Searching for the best lower bound from a fixed number of operators: one C=N bond and two lone pairs of formamidine with its H4–N1–C–N3 dihedral at 150°

Formamidine (CH₄N₂, SMILES NC=N, with its heavy atoms numbered from the left), turned about its N1–C bond so that the dihedral H4–N1–C–N3 is 150° (from 8°). Bond lengths in Å: C–N3 1.26. We keep 8 electrons in 6 delocalized RHF/6-31G* orbitals, named by their main parts, and freeze the other 16. Filled in the mean field: 1 = σ(C–N3), 2 = p(N1) + π(C–N3), 3 = sp(N3), 4 = p(N1) − π(C–N3). Empty: 5 = π*(C–N3), 6 = σ*(C–N3).

Let a_p and b_p remove an up and a down electron from orbital p, and E_pq = a_p†a_q + b_p†b_q. Then H = Σ h_pq E_pq + ½ Σ (pq|rs) (E_pq E_rs − δ_qr E_ps) is defined by these rounded integrals, with h_pq = h_qp and (pq|rs) = (qp|rs) = (rs|pq). Any others are set to zero. That can drop small repulsion integrals. With that and the rounding, this H is only a model of the active space. Energies are in millihartree.
h11 = −4547, h22 = −3014, h33 = −3601, h44 = −3094, h55 = −3072, h66 = −3053, h12 = −19, h13 = 103, h14 = −48, h15 = 19, h16 = 308, h23 = −97, h24 = 467, h25 = 12, h26 = 50, h34 = −54, h35 = −38, h36 = 49, h45 = −331, h46 = 31, h56 = −23
(11|11) = 807, (11|22) = 401, (11|33) = 562, (11|44) = 457, (11|55) = 534, (11|66) = 725, (22|22) = 433, (22|33) = 327, (22|44) = 402, (22|55) = 408, (22|66) = 407, (33|33) = 661, (33|44) = 405, (33|55) = 446, (33|66) = 538, (44|44) = 424, (44|55) = 415, (44|66) = 444, (55|55) = 518, (55|66) = 545, (66|66) = 712
(12|12) = 33, (13|13) = 73, (14|14) = 52, (15|15) = 28, (16|16) = 147, (23|23) = 23, (24|24) = 147, (25|25) = 75, (26|26) = 17, (34|34) = 25, (35|35) = 35, (36|36) = 46, (45|45) = 100, (46|46) = 20, (56|56) = 42
(11|13) = −55, (11|14) = 20, (11|16) = −70, (11|23) = 21, (11|24) = −148, (11|25) = 19, (11|26) = −18, (11|34) = 19, (11|36) = −33, (11|45) = 73, (22|13) = −30, (22|24) = 48, (22|36) = −25, (22|45) = −39, (33|12) = 20, (33|13) = 49, (33|16) = −94, (33|23) = 57, (33|24) = −130, (33|25) = −36, (33|35) = 30, (33|36) = 33, (33|45) = 124, (44|16) = −40, (44|25) = −34, (44|45) = 25, (55|13) = −27, (55|24) = −73, (55|25) = 41, (55|36) = −25, (55|45) = 19, (66|13) = −55, (66|14) = 16, (66|16) = −45, (66|23) = 17, (66|24) = −125, (66|25) = 30, (66|26) = −16, (66|34) = 16, (66|36) = −24, (66|45) = 56
(12|14) = −38, (12|35) = −16, (12|56) = 32, (13|16) = −35, (13|23) = 18, (13|25) = −25, (13|35) = 15, (13|45) = 31, (14|35) = 25, (14|56) = −37, (15|26) = 18, (15|46) = −20, (16|23) = −22, (16|24) = 38, (16|25) = 63, (16|35) = −23, (16|36) = −41, (16|45) = −81, (23|24) = −30, (23|45) = 30, (24|25) = −21, (24|45) = −86, (25|35) = −15, (25|36) = −27, (25|45) = −41, (34|35) = 19, (35|45) = 18, (35|56) = −16, (36|45) = 31

E₀ is the lowest energy of this finite-basis H for 8 electrons with total spin 0. ⟨H⟩ is linear in the moments γ_pq = ⟨E_pq⟩ and Γ(pq|rs) = ⟨E_pq E_rs⟩ − δ_qr γ_ps, the spin-free one- and two-electron reduced density matrices (RDMs). As H is real, we can take the state to be real, with γ_pq = γ_qp and Γ(pq|rs) = Γ(rs|pq) = Γ(qp|sr). Minimizing ⟨H⟩ over all values of the moments that meet a chosen set of necessary conditions is a semidefinite program, and gives a lower bound (the variational 2-RDM method, or bootstrap).

Our operators are the excitations E_pq, the triplet excitations M_pq = √6 b_p†a_q, the singlet pairs S_pq = b_q a_p + b_p a_q, the triplet pairs T_pq = √6 a_q a_p, the hole pairs S† and T†, and c_p = √2 a_p and c†. The square roots only clear fractions. Averaging a state over all directions of its spin leaves γ and Γ unchanged, so we always do so, for trial states too. Then γ and Γ determine the averages of our operators' products. Normal ordering gives
⟨E_pq†E_rs⟩ = δ_pr γ_qs + Γ(qp|rs)
⟨M_pq†M_rs⟩ = 3δ_pr γ_qs − Γ(qp|rs) − 2Γ(qs|rp)
⟨S_pq†S_rs⟩ = Γ(pr|qs) + Γ(ps|qr)
For holes, add 2δ_pq w_rs + 2δ_rs w_pq − δ_ps w_rq − δ_rq w_ps to each Γ(pq|rs), where w = δ − γ.

The N-representability conditions that we impose are:
- Sum rules, two for the number of electrons and one for the total spin: Σ γ_pp = 8, Σ_r Γ(pq|rr) = 7γ_pq and Σ_r Γ(pr|rq) = −2γ_pq.
- Box bounds: 0 ≤ γ_pp ≤ 2, 0 ≤ Γ(pp|qq) ≤ 4, and any other γ is within ±1 and Γ within ±2.
- ⟨A†A⟩ ≥ 0 for each single operator A above.
- The square O†O has ⟨O†O⟩ ≥ 0 for every real combination O of the operators in a chosen basis, so that their moment matrix ⟨A†B⟩ is positive semidefinite. It has a block for each type of operator, and the constant 1 counts as type E. Complete blocks give the P (S, T), Q (S†, T†) and G (E, M) conditions.

This H is small enough to diagonalize, so we do that first. To make a trial state, we take the main kets of the exact lowest state, and optimize and round their amplitudes. This trial state, which we don't normalize, gives an upper bound. In its kets, pq creates the singlet pair a_p†b_q† + a_q†b_p†, and pp creates a_p†b_p†.
ψ = 500|11 22 33 44⟩ − 58|11 22 33 55⟩ − 31|11 33 44 55⟩ − 28|11 24 33 55⟩ − 23|22 33 44 66⟩ − 21|11 22 33 45⟩ − 16|11 22 33 46⟩ − 15|11 22 44 55⟩ + 10|16 22 33 45⟩ + 9|11 22 34 55⟩ − 9|11 22 44 66⟩ + 8|11 22 35 44⟩ − 8|11 22 36 45⟩ − 8|14 22 33 56⟩ − 7|11 23 44 55⟩ + 7|11 25 33 44⟩ + 7|11 25 36 44⟩ − 7|13 22 44 66⟩ + 7|16 22 33 44⟩ − 7|16 25 33 44⟩ + 6|12 33 44 56⟩ − 5|11 26 33 44⟩ − 5|22 33 44 55⟩ + 4|16 22 35 44⟩ + 4|22 33 55 66⟩ − 3|11 22 33 66⟩ − 3|11 33 44 66⟩ + 2|11 22 55 66⟩ + 2|13 22 55 66⟩ − 2|14 22 33 55⟩ − 2|15 22 33 44⟩ + 2|24 33 55 66⟩ + 2|33 44 55 66⟩ − |11 22 36 55⟩ − |11 24 33 56⟩ + |11 26 33 55⟩ + |11 33 46 55⟩ + |13 24 55 66⟩ + |16 22 33 55⟩ + |16 22 44 55⟩ + |16 24 33 55⟩ + |22 33 45 66⟩
Its energy is U ≈ −16731.832, and its correlation energy, counted from its first ket, is 55. The orbitals hold 1.99, 1.98, 1.99, 1.96, 0.06 and 0.02 electrons. By the gap we mean U minus the lower bound, and by a gain or loss a rise or fall of the lower bound. We also solve with complete blocks beforehand, and use that bound and E₀ to judge our progress and decide when to stop.

We start with the operators that come nearest to annihilating ψ, those whose ⟨A†A⟩ in ψ is under 0.7 times its average over all states with this number and spin:
Block E: all but the constant, E11, E22, E33, E44, E51, E52, E53, E54, E61, E62, E63 and E64
Block M: all but M51, M52, M53, M54, M61, M62, M63 and M64
Block S: S15, S16, S25, S26, S35, S36, S45, S46, S55, S56, S66
Block S†: all but S55†, S56† and S66†
Block T: all but T12, T13, T14, T23, T24 and T34
Block T†: all but T56†
Block c: c5, c6
Block c†: all but c5† and c6†
The bound is then −19333.

We may add 6 operators, and want the smallest gap. We first choose them greedily. At each step we look for single operators or small groups that would rule out the current minimizer, and shortlist them, mainly by cheap estimates that use ψ. We try each candidate by solving again, and keep the one that raises the bound most per operator. Those that we show or work through are picked afterwards: the winner, and a sample that favours large gains and violations. Choices are made before rounding, and ties or very near ties are broken arbitrarily. Gains, losses and computed bounds follow from the rounded gaps, so a very small gain or loss shows as zero. Moments, matrix entries, weights and other diagnostics are each rounded from unrounded values, so they can disagree in the last digits, or show as zero when small. Numbers are computed in floating point unless they are called proved. Proved bounds are rounded outwards, and the windows between them come from the printed numbers, as do percentages. By the minimizer we mean the optimal moments, taken near their analytic centre if they aren't unique.

In tables, O combines the new operators, and perhaps some already in the basis, so that its square has a negative average at the minimizer.

Steps 1 and 2, showing only what we keep:
step | gap | add | O | ⟨O†O⟩ | in ψ | gain
1 | 2601 | E61 | E16 + E25 + E61 | −6.0 | 1.7 | 1186
2 | 1415 | S55† | S55† + 0.9 S11† + 0.9 S22† | −11 | 3.4 | 753

The dual solution is a certificate: it writes ⟨H⟩ as the bound plus nonnegative terms, such as weighted squares. A term's slack is its value in ψ, so the slacks add up to the gap and show where the bound, or ψ, falls short. In a tight certificate, an operator's square can therefore have a large weight only if the operator nearly annihilates ψ. A certificate's split into squares isn't unique, so squares that we quote in different places can come from different splits.

Step 3. The gap is 662. We try 29 candidates, and show 13.
Terms with most slack, taking at most one from each block: 62(2 + Γ(36|45)) has 120; 54(2 − Γ(25|36)) has 105.
(a) The minimizer has Γ(26|26) = −2 (−0.01 in ψ; coefficient 17 in ⟨H⟩, counting every term with this moment), Γ(22|22) = 1.85 and Γ(66|66) = 0.00. For O = S66 + 0.6 S22,
⟨O†O⟩ = 2Γ(66|66) + 0.72Γ(22|22) + 2.4Γ(26|26) = 0.00 + 1.33 − 4.80 = −3.47, against 1.4 in ψ.
Adding S22 would constrain Γ(26|26), whose box-bound term has slack 34. It gains 33.
(b) The minimizer has Γ(26|26) = −2 (−0.01 in ψ; coefficient 17 in ⟨H⟩) and Γ(36|36) = −2 (−0.04 in ψ; coefficient 46 in ⟨H⟩). For A = S22†, B = S33† and C = S66†,
⟨A†A⟩ = 4 − 4γ22 + 2Γ(22|22) = 0.05
⟨A†B⟩ = 2Γ(23|23) = 0.02, ⟨B†B⟩ = 4 − 4γ33 + 2Γ(33|33) = 0.01
⟨A†C⟩ = 2Γ(26|26) = −4, ⟨B†C⟩ = 2Γ(36|36) = −4, ⟨C†C⟩ = 4 − 4γ66 + 2Γ(66|66) = 3.98
So O = A + B + C has ⟨O†O⟩ = −12, against 3.8 in ψ.
Adding S66† would constrain Γ(36|36), Γ(46|46) and Γ(26|26), whose box-bound terms have slack 90 + 40 + 34 = 164. It gains 165.
(c) The minimizer has γ22 = 1.91, γ66 = 0.01, Γ(22|66) = 0.01 and Γ(26|62) = −0.01. For O = M26 − 0.6 M62,
⟨O†O⟩ = [3γ66 − 2Γ(22|66) − Γ(26|62)] + 0.36[3γ22 − 2Γ(22|66) − Γ(26|62)] + 3.6Γ(26|26) = 0.02 + 2.06 − 7.20 = −5.12, against 2.1 in ψ.
Adding M62 would constrain Γ(25|36), Γ(15|26) and Γ(26|26), whose box-bound terms have slack 105 + 72 + 34 = 211. It gains 165.
Gains from other candidates: E52 → 138; E54 → 192; E63 → 310; E64 → 118; M53 → 104; M54 → 93; M61 → 123; M64 → 205; S14 → 103; S56† → 188.
We keep E63, which moves an electron from sp(N3) to σ*(C–N3).

Step 4. The gap is 352. We try 28 candidates.
Slack in each block or other part of the certificate, leaving out any that rounds to zero: box bounds 226, E 92, M 4, S† 28, T† 2.
Terms with most slack: the square of E45 − 0.83 E16 − 0.79 E25 − 0.6 E61 + … with weight 134 has 82; 40(2 − Γ(15|46)) has 80; 36(2 + Γ(15|26)) has 72.
The off-diagonal moments that lower the minimizer's energy most, relative to ψ, are Γ(16|45) = 0.71 (0.11 in ψ; coefficient −162 in ⟨H⟩), Γ(11|24) = 0.32 (0.04 in ψ; coefficient −296 in ⟨H⟩) and Γ(15|46) = 2 (−0.01 in ψ; coefficient −40 in ⟨H⟩).
As a check, we then solve for each operator not yet in block E, with these gains: the constant → 11; E11 → 11; E22 → 11; E33 → 11; E44 → 11; E51 → 148; E52 → 36; E53 → 3; E54 → 77; E62 → 103; E64 → 118.
And for each not yet in block M: M51 → 201; M52 → 77; M53 → 0; M54 → 92; M61 → 122; M62 → 121; M63 → 1; M64 → 156.
And for each not yet in block S: S11 → 1; S12 → 82; S13 → 0; S14 → 102; S22 → 33; S23 → 0; S24 → 0; S33 → 0; S34 → 0; S44 → 40.
And for each not yet in block S†: S56† → 188; S66† → 75.
And for each not yet in block T: T12 → 46; T13 → 0; T14 → 40; T23 → 0; T24 → 0; T34 → 0.
And for each not yet in block T†: T56† → 97.
The same check in block c gives only gains that round to zero.
The best of these is also the best of our candidates. We keep M51, which moves an electron from σ(C–N3) to π*(C–N3) and flips its spin.

Step 5. The gap is 151.2. We try 25 candidates, and show 9.
Terms with most slack: the square of E16 − 0.68 E45 + 0.51 E25 − 0.36 E36 + … with weight 197 has 42; 20(2 + Γ(46|46)) has 40; 17(2 + Γ(26|26)) has 34.
(a) The minimizer has Γ(26|26) = −2 (−0.01 in ψ; coefficient 17 in ⟨H⟩), γ22 = 1.95, γ66 = 0.04, Γ(22|66) = 0.05 and Γ(26|62) = −0.03. For O = M26 − 0.6 M62,
⟨O†O⟩ = [3γ66 − 2Γ(22|66) − Γ(26|62)] + 0.36[3γ22 − 2Γ(22|66) − Γ(26|62)] + 3.6Γ(26|26) = 0.05 + 2.08 − 7.20 = −5.07, against 2.1 in ψ.
Adding M62 would constrain Γ(26|26), whose box-bound term has slack 34. It gains 34.7.
(b) The minimizer has Γ(22|22) = 1.91 and Γ(66|66) = 0.01. For O = S22† + 0.6 S66†,
⟨O†O⟩ = [4 − 4γ22 + 2Γ(22|22)] + 0.36[4 − 4γ66 + 2Γ(66|66)] + 2.4Γ(26|26) = 0.02 + 1.39 − 4.80 = −3.39, against 1.4 in ψ.
Adding S66† would constrain Γ(46|46) and Γ(26|26), whose box-bound terms have slack 40 + 34 = 74. It gains 76.8.
Gains from other candidates: E62 → 32.1; E64 → 37.7; M53 → 0.0; M64 → 41.7; S22 and S44 → 73.2; S44 → 40.2; T14 → 1.0.
We keep S66†, which puts a singlet pair into σ*(C–N3). To see why S11† and S66† go together, note that S11†|22 33 44 66⟩ = S66†|11 22 33 44⟩. These kets have amplitudes −23 and 500 in ψ, so they cancel in S11† + 0.046 S66†. Its square averages to 0.00046 in ψ, against 0.0090 for S11† alone.

If a square averages to −v at the minimizer, forcing it up to zero should raise the bound by about kv²/2, where k is its stiffness. A new operator often gains more than that, since it allows other squares too. One extra solve gives the stiffness of every square: 1/k = gᵀ(∇²Φ)⁻¹g, where g is the gradient of that average with respect to the independent moments, and Φ = −μ Σ log det is the interior-point solver's barrier, summed over the blocks and scalar inequalities, at the central path's point with μ = gap/200. These estimates can be a poor guide, so we leave them out at steps where box bounds account for much of the gap, and out of a step's table, or its set of worked examples, if that has an estimate far above the gap.

Step 6. The gap is 74.4. We try 24 candidates, and show 9.
Slack by part: E 42, M 12, S 3, S† 15, T† 2.
(a) The minimizer has Γ(16|45) = 0.42 (0.11 in ψ; coefficient −162 in ⟨H⟩), Γ(36|45) = −0.32 (−0.06 in ψ; coefficient 62 in ⟨H⟩), γ44 = 1.83, γ66 = 0.03, Γ(16|61) = −0.02, Γ(16|63) = 0.00, Γ(36|63) = −0.03 and Γ(45|54) = −0.03. For O = E16 − 0.8 E36 − 0.3 E54,
⟨O†O⟩ = [γ66 + Γ(16|61)] + 0.64[γ66 + Γ(36|63)] + 0.09[γ44 + Γ(45|54)] − 1.6Γ(16|63) − 0.6Γ(16|45) + 0.48Γ(36|45) = 0.01 + 0.00 + 0.16 + 0.00 − 0.25 − 0.15 = −0.23, against 0.11 in ψ.
Adding E54 would give the enlarged matrix the lowest eigenvalue −0.25, whose eigenvector's square has stiffness 510, which suggests a gain of 16. It gains 34.0.
(b) The minimizer has Γ(44|46) = −0.20 (−0.06 in ψ; coefficient 0 in ⟨H⟩), Γ(45|45) = −0.45 (−0.22 in ψ; coefficient 100 in ⟨H⟩), Γ(44|44) = 1.79, Γ(44|66) = 0.03, Γ(45|65) = −0.002, Γ(46|64) = −0.02 and Γ(55|55) = 0.17. For O = S46 + 0.5 S55 + 0.2 S44,
⟨O†O⟩ = [Γ(44|66) + Γ(46|64)] + 0.5Γ(55|55) + 0.08Γ(44|44) + 2Γ(45|65) + 0.8Γ(44|46) + 0.4Γ(45|45) = 0.010 + 0.085 + 0.143 − 0.004 − 0.160 − 0.180 = −0.106, against 0.068 in ψ.
Adding S44 would give eigenvalue −0.11 and stiffness 32, so we expect 0.2. It gains 3.6.
Gains from other candidates: the constant → 5.3; E11 → 5.3; M61 → 1.5; M62 → 2.2; M64 → 4.2; S14 → 0.4; T14 → 1.7.
We keep E54, which moves an electron from p(N1) − π(C–N3) to π*(C–N3).

With 6 operators added, the bound is −16772.2 and the gap is 40.4.

Later choices can make earlier ones redundant, so we next try swaps. We take out each of the added operators in turn, try up to 20 likely others in its place, and list the best of them. For up to seven rounds we make the best swap, unless it gains very little. After the first round, a table may show only the best swap and a random sample of the others.

Swap 1. The gap is 40.4.
take out | gap without it | put in | gap then
E54 | 74.4 | E52 | 61.8
E61 | 116.5 | E52 | 40.1
E63 | 146.3 | E52 | 35.0
M51 | 196.9 | S56† | 30.4
S55† | 320 | E52 | 114.3
S66† | 119.0 | E64 | 76.4
Without M51, the minimizer has Γ(15|26) = −2 (0.00 in ψ; coefficient 36 in ⟨H⟩). For A = S12† and B = S56†,
⟨A†A⟩ = 2 − γ11 − γ22 + Γ(11|22) + Γ(12|21) = 0.00
⟨A†B⟩ = Γ(15|26) + Γ(16|25) = −2.39, ⟨B†B⟩ = 2 − γ55 − γ66 + Γ(55|66) + Γ(56|65) = 1.85
So O = A + 0.7B has ⟨O†O⟩ = −2.4, against 0.85 in ψ.
We swap M51 for S56†.

Swap 2. The gap is 30.4.
Off the diagonal, the energy is lowered most by Γ(16|25) = −0.29 (−0.08 in ψ; coefficient 126 in ⟨H⟩), Γ(16|33) = 0.16 (0.04 in ψ; coefficient −188 in ⟨H⟩), Γ(25|33) = 0.19 (0.04 in ψ; coefficient −72 in ⟨H⟩) and Γ(11|24) = 0.079 (0.045 in ψ; coefficient −296 in ⟨H⟩).
take out | gap without it | put in | gap then
E54 | 86.8 | T56† | 51.5
E63 | 136.5 | E52 | 17.46
S55† | 370 | E52 | 156.3
S56† | 196.9 | M51 | 40.4
S66† | 109.4 | E64 | 70.2
Without E63, the minimizer has Γ(25|36) = 2 (0.05 in ψ; coefficient −54 in ⟨H⟩), γ22 = 1.95, γ66 = 0.02, Γ(25|52) = −0.05 and Γ(36|63) = −0.01. For O = E36 − 0.6 E52,
⟨O†O⟩ = [γ66 + Γ(36|63)] + 0.36[γ22 + Γ(25|52)] − 1.2Γ(25|36) = 0.01 + 0.68 − 2.40 = −1.71, against 0.64 in ψ.
We swap E63 for E52.

Swap 3. The gap is 17.46.
take out | gap without it | put in | gap then
E52 | 136.5 | E63 | 30.4
E54 | 180.4 | T56† | 46.8
E61 | 115.5 | E53 | 24.22
S55† | 160.9 | E53 | 88.9
S56† | 174.0 | E51 | 28.12
S66† | 188.8 | E63 | 94.1
These swaps would gain very little, if anything, so we stop.

A greedy search favours the blocks that it has already opened. So for each block that lacks more than 6 operators at the start, we also try filling it first, and using the others only once it stops gaining. In both stages we undo any last steps that gain little per operator. These are the operators picked, with the gap after each:
Block E first: E61 → 1415; E54 → 808; E52 → 485; E51 → 281.6; E63 → 187.7; E53 → 118.0.
Block M first: M61 → 1778; M51 → 1175; M54 → 768; M53 → 475; M52 → 282.7; M63 → 187.9.
Block S first: S11 → 2198; S44 → 1900; S22 → 1693; S33 → 1520; S13 → 1359; S24 → 1202.
We also try a beam search, with a tighter shortlist. It extends each basis by only its most promising candidates, and keeps the best four such bases of each size, counting those with equal gaps as one. It picks these, with the gap after each: E61 → 1415; S55† → 662; E63 → 352; S56† → 164.0; S66† → 86.8; E54 → 30.4.

We can also work downwards, by completing blocks and then repeatedly dropping the new operators that the certificate needs least, until few enough are left:
blocks completed | new operators | gap with them all | left after pruning | gap
E | 13 | 33.1 | E51, E52, E53, E54, E61, E63 | 118.0
all | 47 | 2.082 | E52, E54, E61, S55†, S56†, S66† | 17.46
We also try completing block M or block S, but even that doesn't beat the greedy choice, so we don't prune them.

The best choice that we kept is E52, E54, E61, S55†, S56† and S66†, with a gap of 17.46 against the greedy 40.4. It has 4 operators in common with the greedy choice.

Completing every block, which gives all of P, Q and G, would leave a gap of 2.082. Adding the T1 and T2 conditions as well, ⟨O†O + OO†⟩ ≥ 0 for every cubic O, would leave 0.318.

The sum-of-squares certificate for the conditions that we chose, rounded to rational numbers and verified in exact arithmetic, proves E₀ ≥ −16749.30. These are some of its main squares:
weight | operator | slack
357 | E16 − 0.46 E36 − 0.26 E45 + 0.2 E13 + … | 4.0
319 | S24† − 0.33 S25† + 0.15 S22† − 0.13 S45† + … | 0.1
229 | S14† − 0.48 S12† + 0.14 S34† − 0.11 S25† + … | 0.3
223 | S11† + 0.18 S33† + 0.08 S22† + 0.07 S66† + … | 0.4
159 | E36 − 0.34 E41 − 0.28 E25 − 0.27 E21 + … | 1.1
104 | E35 + 0.51 E21 + 0.5 E41 − 0.39 E25 + … | 2.3
Since E16 puts an electron into the nearly full σ(C–N3), it nearly annihilates ψ, and its square averages to only 0.015 there.
Since S24† puts an electron into the nearly full p(N1) + π(C–N3), it nearly annihilates ψ, and its square averages to only 0.012 there.
The operator E41 + 1.7 E21 puts an electron into the combination of orbitals φ4 + 1.7φ2 (where φ_p is orbital p), which already holds 2.00 electrons. So its square averages to only 0.012 in ψ, against 0.044 for E41 alone.

With the trial state, we have proved −16749.30 ≤ E₀ ≤ −16731.83, a window of 17.47, or 32% of ψ's correlation energy. Our earlier diagonalization gave E₀ ≈ −16732.13, so the lower bound is off by 17.17 and the upper by 0.30.